Freezing one spin at a time: a lower bound for an acyclic C₁₄H₁₆ dication in the Hubbard model

The neutral parent is C₁₄H₁₆, with the SMILES [CH2]C=C(C=C)C(C=CC([CH2])=C)=CC=C. Its 14 carbons, numbered in that order, have one π orbital each, and the 13 bonds are 1–2–3–4–5, 6–7–8–9–10, 12–13–14, 3–6, 6–12 and 9–11. The Hamiltonian is H = −t Σ hᵢⱼ + U Σ nᵢ↑nᵢ↓, where hᵢⱼ = Σσ (c†ᵢσ cⱼσ + h.c.) hops along a bond. Here t = 1 and U = 6, so energies are in units of t.

We bound E₀, the lowest energy of this finite lattice model with 12 π electrons, from below using only 14×14 matrices.

Bounds are rounded outwards (lower ones down, upper ones up), unless marked “about”. Gaps and percentages come from the printed numbers.

The Hückel levels are ±2.208, ±1.827, ±1.539, ±1.098, ±1, ±0.464 and 0 (twice), so 12 free electrons close a shell below a gap of 0.464. Minimizing the one-body part and the interaction separately gives about −16.27. From above, the best determinant found, which breaks spin symmetry with |n↑ − n↓| up to 0.94, gives −6.068 and a matrix-product state of bond dimension 200 gives E₀ ≤ −8.099, a correlation energy of 2.031.

Every multiplet has a state with six electrons of each spin. Write H = H↑ + H↓, where H↑ has the up spins' one-body terms and half of the interaction. The down electrons don't move in H↑ (a Falicov–Kimball model), so its minimum is found by freezing them on six atoms, raising those by 3, and filling the lowest six levels. H↓ has the same minimum. There are 3,003 patterns, in 1,355 symmetry classes, and all were bounded in interval arithmetic in 0.1 s. These are the lowest eight and the highest two. A bond is cut if just one of its ends holds a frozen electron.

frozen on | equivalent patterns | bonds cut | moving electrons there | energy ≥
{1, 5, 10, 11, 12, 14} | 1 | 7 | 0.43 | −5.0366
{1, 5, 8, 10, 11, 14} | 1 | 7 | 0.42 | −4.9797
{1, 3, 5, 10, 11, 14} | 1 | 8 | 0.46 | −4.9600
{1, 5, 7, 10, 12, 14} | 2 | 8 | 0.43 | −4.9282
{1, 3, 5, 8, 10, 11} | 1 | 9 | 0.49 | −4.9153
{1, 5, 8, 10, 11, 13} | 1 | 8 | 0.45 | −4.9032
{1, 8, 10, 11, 12, 14} | 2 | 8 | 0.47 | −4.8877
{1, 5, 6, 8, 10, 11} | 1 | 9 | 0.47 | −4.8866
{2, 4, 6, 8, 9, 13} | 1 | 12 | 0.76 | −3.2605
{2, 4, 6, 7, 9, 13} | 1 | 12 | 0.75 | −3.2450

With {1, 5, 10, 11, 12, 14} frozen, the filled levels are −2.034, −1.543, −0.847, −0.521, −0.303 and 0.211, and the next is 1.206. Before rounding, the filled levels add up to the table's first energy, so E₀ ≥ 2×(−5.0366) = −10.0732. That closes 76% of the distance from −16.27 to the upper bound and leaves 97% of the correlation energy.

Nothing yet makes the frozen and the moving electrons share one density, as the two spins do at Sᶻ = 0 in any multiplet. Adding Σ wᵢ(nᵢ↑ − nᵢ↓) to H↑ and subtracting it from H↓ leaves H unchanged, and keeps the halves mirror images. A moving electron now pays wᵢ and a frozen one −wᵢ. The table gives mean densities per spin and atom for the pattern above, each rounded on its own, and tuned values of w, with w₁ = 0.

equivalent atoms | frozen | moving | trial state | w
1, 5 | 1 | 0.06 | 0.45 | 0
2, 4 | 0 | 0.78 | 0.43 | 0.1
3 | 0 | 0.48 | 0.36 | 0.16
6 | 0 | 0.72 | 0.40 | 0.14
7 | 0 | 0.60 | 0.40 | 0.08
8 | 0 | 0.57 | 0.40 | 0.07
9 | 0 | 0.78 | 0.43 | 0.18
10, 11 | 1 | 0.06 | 0.47 | −0.03
12 | 1 | 0.11 | 0.40 | 0.08
13 | 0 | 0.87 | 0.45 | 0.11
14 | 1 | 0.07 | 0.46 | 0

lowest patterns now | bonds cut | filled levels' sum ≥ | Σw over the pattern | energy ≥
{1, 3, 9, 10, 12, 14} | 9 | −4.1285 | 0.39 | −4.5185
{6, 8, 10, 11, 12, 14} | 8 | −4.2879 | 0.23 | −4.5179
{1, 3, 4, 9, 10, 14} | 7 | −4.1074 | 0.41 | −4.5174
{1, 3, 4, 10, 12, 14} | 8 | −4.2062 | 0.31 | −4.5162
{1, 2, 6, 8, 12, 14} | 7 | −4.1255 | 0.39 | −4.5155
{1, 3, 9, 10, 12, 13} | 8 | −4.0128 | 0.5 | −4.5128

So E₀ ≥ 2×(−4.5185) = −9.0370, and the gap shrinks by 52%, to 46% of the correlation energy. For other U and electron numbers N the same steps give:

U | N | a lowest pattern at w = 0 | bonds cut | E₀ ≥ | with tuned w | E₀ ≤ (determinant)
−4 | 12 | {2, 4, 6, 8, 9, 13} | 12 | −32.426 | −32.175 | −29.749
0.5 | 12 | {1, 5, 10, 11, 12, 14} | 7 | −15.285 | −15.037 | −14.937
2 | 12 | {1, 5, 10, 11, 12, 14} | 7 | −13.019 | −12.284 | −11.091
4 | 12 | {1, 5, 10, 11, 12, 14} | 7 | −11.166 | −10.205 | −7.662
8 | 12 | {1, 5, 10, 11, 12, 14} | 7 | −9.383 | −8.351 | −5.254
16 | 12 | {1, 5, 10, 11, 12, 14} | 7 | −8.141 | −7.322 | −4.371
6 | 10 | {1, 5, 10, 11, 14} | 5 | −11.855 | −10.759 | −7.488
6 | 14 | {2, 4, 6, 8, 10, 11, 13} | 13 | −6.828 | −6.828 | −4.195